Single positivity conditions for spinless fermions on a graph of six sites and eight bonds

The c are fermion operators, and n = c†c. There are N particles. Enclose the lowest eigenvalue E₀ of
  (a) H = 4n₁n₂ + 4n₁n₃ + 4n₂n₃ + 4n₂n₄ + 4n₃n₄ + 4n₃n₅ + 4n₃n₆ + 4n₅n₆ + (c†₁c₂ + c†₁c₃ + c†₂c₃ + c†₂c₄ + c†₃c₄ + c†₃c₅ + c†₃c₆ + c†₅c₆ + h.c.); N = 2
  (b) H = 4n₁n₂ + 2n₁n₃ + 2n₂n₃ + 4n₂n₄ + 2n₃n₄ + 2n₃n₅ + 2n₃n₆ + 2n₅n₆ + (c†₁c₂ − c†₁c₃ − c†₂c₃ + c†₂c₄ − c†₃c₄ − c†₃c₅ − c†₃c₆ + c†₅c₆ + h.c.); N = 3

Bounds are rounded outwards (lower ones down, upper ones up). Percentages come from the rounded numbers as printed.

(a) H is unchanged by complex conjugation and the site permutations (1 4) and (5 6). Average the ground state over the group that these generate, and write ≃ between operators that then have equal means. Then H ≃ 4c†₁c₂ + 4c†₁c₃ + 2c†₂c₃ + 4c†₃c₅ + 2c†₅c₆ + 8n₁n₂ + 8n₁n₃ + 4n₂n₃ + 8n₃n₅ + 4n₅n₆. The aim is to write this as a constant plus positive multiples of operators P with ⟨P⟩ ≥ 0. Below, |A|² is A†A. The standard conditions D, Q and G are A†A for A made of cc, c†c† and c†c, while T1 and T2 are A†A + AA† for ccc and c†cc.

With inequalities on single sites and bonds, the operators are
  P₁ = 2 − Σn ≃ 2 − 2n₁ − n₂ − n₃ − 2n₅ (mean 0)
  P₂ = n₁n₂ (D)
  P₃ = |n₁(1 − n₂) + c†₁c₂|² = n₁ + n₂ − 2n₁n₂ + (c†₁c₂ + h.c.) ≃ n₁ + n₂ + 2c†₁c₂ − 2n₁n₂
  P₄ = n₁n₃ (D)
  P₅ = |2n₁(1 − n₃) + c†₁c₃|² = 4n₁ + n₃ − 5n₁n₃ + (2c†₁c₃ + h.c.) ≃ 4n₁ + n₃ + 4c†₁c₃ − 5n₁n₃
  P₆ = n₂n₃ (D)
  P₇ = |n₂(1 − n₃) + c†₂c₃|² = n₂ + n₃ − 2n₂n₃ + (c†₂c₃ + h.c.) ≃ n₂ + n₃ + 2c†₂c₃ − 2n₂n₃
  P₈ = n₃n₅ (D)
  P₉ = |n₃(1 − n₅) + 2c†₃c₅|² = n₃ + 4n₅ − 5n₃n₅ + (2c†₃c₅ + h.c.) ≃ n₃ + 4n₅ + 4c†₃c₅ − 5n₃n₅
  P₁₀ = n₅n₆ (D)
  P₁₁ = |n₅(1 − n₆) + c†₅c₆|² = n₅ + n₆ − 2n₅n₆ + (c†₅c₆ + h.c.) ≃ 2n₅ + 2c†₅c₆ − 2n₅n₆
Then H ≃ 3P₁ + 12P₂ + 2P₃ + 13P₄ + P₅ + 6P₆ + P₇ + 13P₈ + P₉ + 6P₁₀ + P₁₁ − 6, so E₀ ≥ −6.

Allowing triangles too, the new operators are
  P₁₂ = |n₁(1 − n₂) + 3c†₁c₂|² = n₁ + 9n₂ − 10n₁n₂ + (3c†₁c₂ + h.c.) ≃ n₁ + 9n₂ + 6c†₁c₂ − 10n₁n₂
  P₁₃ = |n₁(1 − n₃) + c†₁c₃|² = n₁ + n₃ − 2n₁n₃ + (c†₁c₃ + h.c.) ≃ n₁ + n₃ + 2c†₁c₃ − 2n₁n₃
  P₁₄ = |2c₁ + c₂ + 2c₃|² = 4n₁ + n₂ + 4n₃ + (2c†₁c₂ + 4c†₁c₃ + 2c†₂c₃ + h.c.) ≃ 4n₁ + n₂ + 4n₃ + 4c†₁c₂ + 8c†₁c₃ + 4c†₂c₃
  P₁₅ = |2c₁ + 2c₂ + c₃|² = 4n₁ + 4n₂ + n₃ + (4c†₁c₂ + 2c†₁c₃ + 2c†₂c₃ + h.c.) ≃ 4n₁ + 4n₂ + n₃ + 8c†₁c₂ + 4c†₁c₃ + 4c†₂c₃
  P₁₆ = n₁n₂n₃ + (1 − n₁)(1 − n₂)(1 − n₃) = 1 − n₁ − n₂ − n₃ + n₁n₂ + n₁n₃ + n₂n₃ (T1)
  P₁₇ = |c₃ + c₅ + c₆|² = n₃ + n₅ + n₆ + (c†₃c₅ + c†₃c₆ + c†₅c₆ + h.c.) ≃ n₃ + 2n₅ + 4c†₃c₅ + 2c†₅c₆
  P₁₈ = n₃n₅n₆ + (1 − n₃)(1 − n₅)(1 − n₆) = 1 − n₃ − n₅ − n₆ + n₃n₅ + n₃n₆ + n₅n₆ ≃ 1 − n₃ − 2n₅ + 2n₃n₅ + n₅n₆ (T1)
Then 38H ≃ 25P₁ + 264P₂ + 308P₄ + 92P₆ + 278P₈ + 139P₁₀ + 2P₁₂ + 32P₁₃ + 3P₁₄ + 16P₁₅ + 60P₁₆ + 38P₁₇ + 13P₁₈ − 123, so E₀ ≥ −123/38 ≥ −3.2369.

For an upper bound, take the state (unnormalized; a ket lists its sites' occupations, and its own creation operators stand in the order of those sites):
  5|100010⟩ − 5|100001⟩ − 6|010010⟩ + 6|010001⟩ − |001010⟩ + |001001⟩ + 5|000110⟩ − 5|000101⟩ on sites 1, 2, 3, 4, 5 and 6, with ⟨c†₁c₂⟩ = ⟨c†₂c₄⟩ = −10/29, ⟨c†₁c₃⟩ = ⟨c†₃c₄⟩ = −5/87, ⟨c†₂c₃⟩ = 2/29, ⟨c†₃c₅⟩ = ⟨c†₃c₆⟩ = ⟨n₁n₂⟩ = ⟨n₁n₃⟩ = ⟨n₂n₃⟩ = ⟨n₂n₄⟩ = ⟨n₃n₄⟩ = ⟨n₅n₆⟩ = 0, ⟨c†₅c₆⟩ = −1/2, ⟨n₃n₅⟩ = ⟨n₃n₆⟩ = 1/174
This gives 4·(−10/29) + 4·(−5/87) + 2·(2/29) + 2·(−1/2) = −215/87 from the hopping and 8·(1/174) = 4/87 from the interaction. So ⟨H⟩ = −211/87 ≤ −2.4252.

Hence −3.2369 ≤ E₀ ≤ −2.4252, a gap of 33% of the energy that the trial state gains by hopping (2.471). Numerically (uncertified) E₀ ≈ −2.4351, so the lower bound has 99% of the slack.

(b) Average as before. Then H ≃ 4c†₁c₂ − 4c†₁c₃ − 2c†₂c₃ − 4c†₃c₅ + 2c†₅c₆ + 8n₁n₂ + 4n₁n₃ + 2n₂n₃ + 4n₃n₅ + 2n₅n₆.

With inequalities on single sites and bonds, the operators are
  P₁ = n₁n₂ (D)
  P₂ = (1 − n₁)(1 − n₂) = 1 − n₁ − n₂ + n₁n₂ (Q)
  P₃ = |n₁(1 − n₂) + c†₁c₂|² = n₁ + n₂ − 2n₁n₂ + (c†₁c₂ + h.c.) ≃ n₁ + n₂ + 2c†₁c₂ − 2n₁n₂
  P₄ = n₁n₃ (D)
  P₅ = (1 − n₁)(1 − n₃) = 1 − n₁ − n₃ + n₁n₃ (Q)
  P₆ = |n₁(1 − n₃) − c†₁c₃|² = n₁ + n₃ − 2n₁n₃ − (c†₁c₃ + h.c.) ≃ n₁ + n₃ − 2c†₁c₃ − 2n₁n₃
  P₇ = n₂n₃ (D)
  P₈ = (1 − n₂)(1 − n₃) = 1 − n₂ − n₃ + n₂n₃ (Q)
  P₉ = |n₂(1 − n₃) − c†₂c₃|² = n₂ + n₃ − 2n₂n₃ − (c†₂c₃ + h.c.) ≃ n₂ + n₃ − 2c†₂c₃ − 2n₂n₃
  P₁₀ = n₃n₅ (D)
  P₁₁ = |n₃(1 − n₅) − c†₃c₅|² = n₃ + n₅ − 2n₃n₅ − (c†₃c₅ + h.c.) ≃ n₃ + n₅ − 2c†₃c₅ − 2n₃n₅
  P₁₂ = n₅n₆ (D)
  P₁₃ = (1 − n₅)(1 − n₆) = 1 − n₅ − n₆ + n₅n₆ ≃ 1 − 2n₅ + n₅n₆ (Q)
  P₁₄ = |n₅(1 − n₆) + c†₅c₆|² = n₅ + n₆ − 2n₅n₆ + (c†₅c₆ + h.c.) ≃ 2n₅ + 2c†₅c₆ − 2n₅n₆
Then H ≃ 11P₁ + P₂ + 2P₃ + 5P₄ + 3P₅ + 2P₆ + 2P₇ + 2P₈ + P₉ + 8P₁₀ + 2P₁₁ + 2P₁₂ + 2P₁₃ + P₁₄ − 8, so E₀ ≥ −8.

Allowing triangles too, the new operators are
  P₁₅ = Σn − 3 ≃ −3 + 2n₁ + n₂ + n₃ + 2n₅ (mean 0)
  P₁₆ = |c₁ + c₂ − c₃|² = n₁ + n₂ + n₃ + (c†₁c₂ − c†₁c₃ − c†₂c₃ + h.c.) ≃ n₁ + n₂ + n₃ + 2c†₁c₂ − 2c†₁c₃ − 2c†₂c₃
  P₁₇ = |c₁ + c₂ − 2c₃|² = n₁ + n₂ + 4n₃ + (c†₁c₂ − 2c†₁c₃ − 2c†₂c₃ + h.c.) ≃ n₁ + n₂ + 4n₃ + 2c†₁c₂ − 4c†₁c₃ − 4c†₂c₃
  P₁₈ = |c₁ + 2c₂ − c₃|² = n₁ + 4n₂ + n₃ + (2c†₁c₂ − c†₁c₃ − 2c†₂c₃ + h.c.) ≃ n₁ + 4n₂ + n₃ + 4c†₁c₂ − 2c†₁c₃ − 4c†₂c₃
  P₁₉ = |2c†₁ − c†₂ + c†₃|² = 6 − 4n₁ − n₂ − n₃ + (2c†₁c₂ − 2c†₁c₃ + c†₂c₃ + h.c.) ≃ 6 − 4n₁ − n₂ − n₃ + 4c†₁c₂ − 4c†₁c₃ + 2c†₂c₃
  P₂₀ = n₁n₂n₃ + (1 − n₁)(1 − n₂)(1 − n₃) = 1 − n₁ − n₂ − n₃ + n₁n₂ + n₁n₃ + n₂n₃ (T1)
  P₂₁ = |c₃ − c₅ − c₆|² = n₃ + n₅ + n₆ − (c†₃c₅ + c†₃c₆ − c†₅c₆ + h.c.) ≃ n₃ + 2n₅ − 4c†₃c₅ + 2c†₅c₆
  P₂₂ = |2c₃ − c₅ − c₆|² = 4n₃ + n₅ + n₆ − (2c†₃c₅ + 2c†₃c₆ − c†₅c₆ + h.c.) ≃ 4n₃ + 2n₅ − 8c†₃c₅ + 2c†₅c₆
  P₂₃ = n₃n₅n₆ + (1 − n₃)(1 − n₅)(1 − n₆) = 1 − n₃ − n₅ − n₆ + n₃n₅ + n₃n₆ + n₅n₆ ≃ 1 − n₃ − 2n₅ + 2n₃n₅ + n₅n₆ (T1)
Then 27H ≃ 147P₁ + 15P₂ + 54P₄ + 12P₁₃ + 6P₁₄ + 39P₁₅ + 25P₁₆ + 3P₁₇ + 3P₁₈ + 10P₁₉ + 54P₂₀ + 15P₂₁ + 6P₂₂ + 54P₂₃ − 78, so E₀ ≥ −26/9 ≥ −2.8889.

Allowing sums of pairs on triangles too, the new operators are
  P₂₄ = |c†₁c†₂ + 2c†₁c†₃ − c†₂c†₃|² = 6 − 5n₁ − 2n₂ − 5n₃ + n₁n₂ + 4n₁n₃ + n₂n₃ + (2c†₁c₂ − c†₁c₃ − 2c†₂c₃ + 2n₁c†₂c₃ + n₂c†₁c₃ − 2n₃c†₁c₂ + h.c.) ≃ 6 − 5n₁ − 2n₂ − 5n₃ + 4c†₁c₂ − 2c†₁c₃ − 4c†₂c₃ + n₁n₂ + 4n₁n₃ + n₂n₃ + 4n₁c†₂c₃ + 2n₂c†₁c₃ − 4n₃c†₁c₂ (Q)
  P₂₅ = |2c†₁c†₂ + c†₁c†₃ − c†₂c†₃|² = 6 − 5n₁ − 5n₂ − 2n₃ + 4n₁n₂ + n₁n₃ + n₂n₃ + (c†₁c₂ − 2c†₁c₃ − 2c†₂c₃ + 2n₁c†₂c₃ + 2n₂c†₁c₃ − n₃c†₁c₂ + h.c.) ≃ 6 − 5n₁ − 5n₂ − 2n₃ + 2c†₁c₂ − 4c†₁c₃ − 4c†₂c₃ + 4n₁n₂ + n₁n₃ + n₂n₃ + 4n₁c†₂c₃ + 4n₂c†₁c₃ − 2n₃c†₁c₂ (Q)
  P₂₆ = |2c₂c₁ + c₃c₁ + 2c₃c₂|² = 4n₁n₂ + n₁n₃ + 4n₂n₃ + (2n₁c†₂c₃ − 4n₂c†₁c₃ + 2n₃c†₁c₂ + h.c.) ≃ 4n₁n₂ + n₁n₃ + 4n₂n₃ + 4n₁c†₂c₃ − 8n₂c†₁c₃ + 4n₃c†₁c₂ (D)
  P₂₇ = |2c₂c₁ + 2c₃c₁ + c₃c₂|² = 4n₁n₂ + 4n₁n₃ + n₂n₃ + (4n₁c†₂c₃ − 2n₂c†₁c₃ + 2n₃c†₁c₂ + h.c.) ≃ 4n₁n₂ + 4n₁n₃ + n₂n₃ + 8n₁c†₂c₃ − 4n₂c†₁c₃ + 4n₃c†₁c₂ (D)
  P₂₈ = |2c₂c₁ − 2c₃c₁ + c₃c₂|² = 4n₁n₂ + 4n₁n₃ + n₂n₃ − (4n₁c†₂c₃ + 2n₂c†₁c₃ + 2n₃c†₁c₂ + h.c.) ≃ 4n₁n₂ + 4n₁n₃ + n₂n₃ − 8n₁c†₂c₃ − 4n₂c†₁c₃ − 4n₃c†₁c₂ (D)
  P₂₉ = |2c₂c₁ − 2c₃c₁ − c₃c₂|² = 4n₁n₂ + 4n₁n₃ + n₂n₃ − (4n₁c†₂c₃ − 2n₂c†₁c₃ − 2n₃c†₁c₂ + h.c.) ≃ 4n₁n₂ + 4n₁n₃ + n₂n₃ − 8n₁c†₂c₃ + 4n₂c†₁c₃ + 4n₃c†₁c₂ (D)
Then 48H ≃ 168P₁ + 48P₁₃ + 24P₁₄ + 96P₁₅ + 20P₁₆ + 20P₁₉ + 12P₂₀ + 24P₂₂ + 96P₂₃ + 12P₂₄ + 12P₂₅ + 8P₂₆ + 6P₂₇ + 9P₂₈ + 13P₂₉ − 132, so E₀ ≥ −11/4 = −2.75.

For an upper bound, take the product:
  |1100⟩ − |1010⟩ − 6|1001⟩ + |0101⟩ − |0011⟩ on sites 1, 2, 3 and 4, with ⟨c†₁c₂⟩ = ⟨c†₂c₄⟩ = −3/20, ⟨c†₁c₃⟩ = ⟨c†₃c₄⟩ = 3/20, ⟨c†₂c₃⟩ = −1/20, ⟨n₁n₂⟩ = ⟨n₁n₃⟩ = ⟨n₂n₄⟩ = ⟨n₃n₄⟩ = 1/40, ⟨n₂n₃⟩ = 0, ⟨n₃⟩ = 1/20
  |10⟩ − |01⟩ on sites 5 and 6, with ⟨c†₅c₆⟩ = −1/2, ⟨n₅⟩ = ⟨n₆⟩ = 1/2, ⟨n₅n₆⟩ = 0
The blocks are created one after another. Between two of them, hopping has mean 0, and densities are independent. This gives 4·(−3/20) − 4·(3/20) − 2·(−1/20) + 2·(−1/2) = −21/10 from the hopping and 12·(1/40) + 4·(1/20)·(1/2) = 2/5 from the interaction. So ⟨H⟩ = −17/10 = −1.7.

Hence −2.75 ≤ E₀ ≤ −1.7, a gap of 50% of the energy that the trial state gains by hopping (2.1). Numerically E₀ ≈ −1.7345, so the lower bound has 97% of the slack.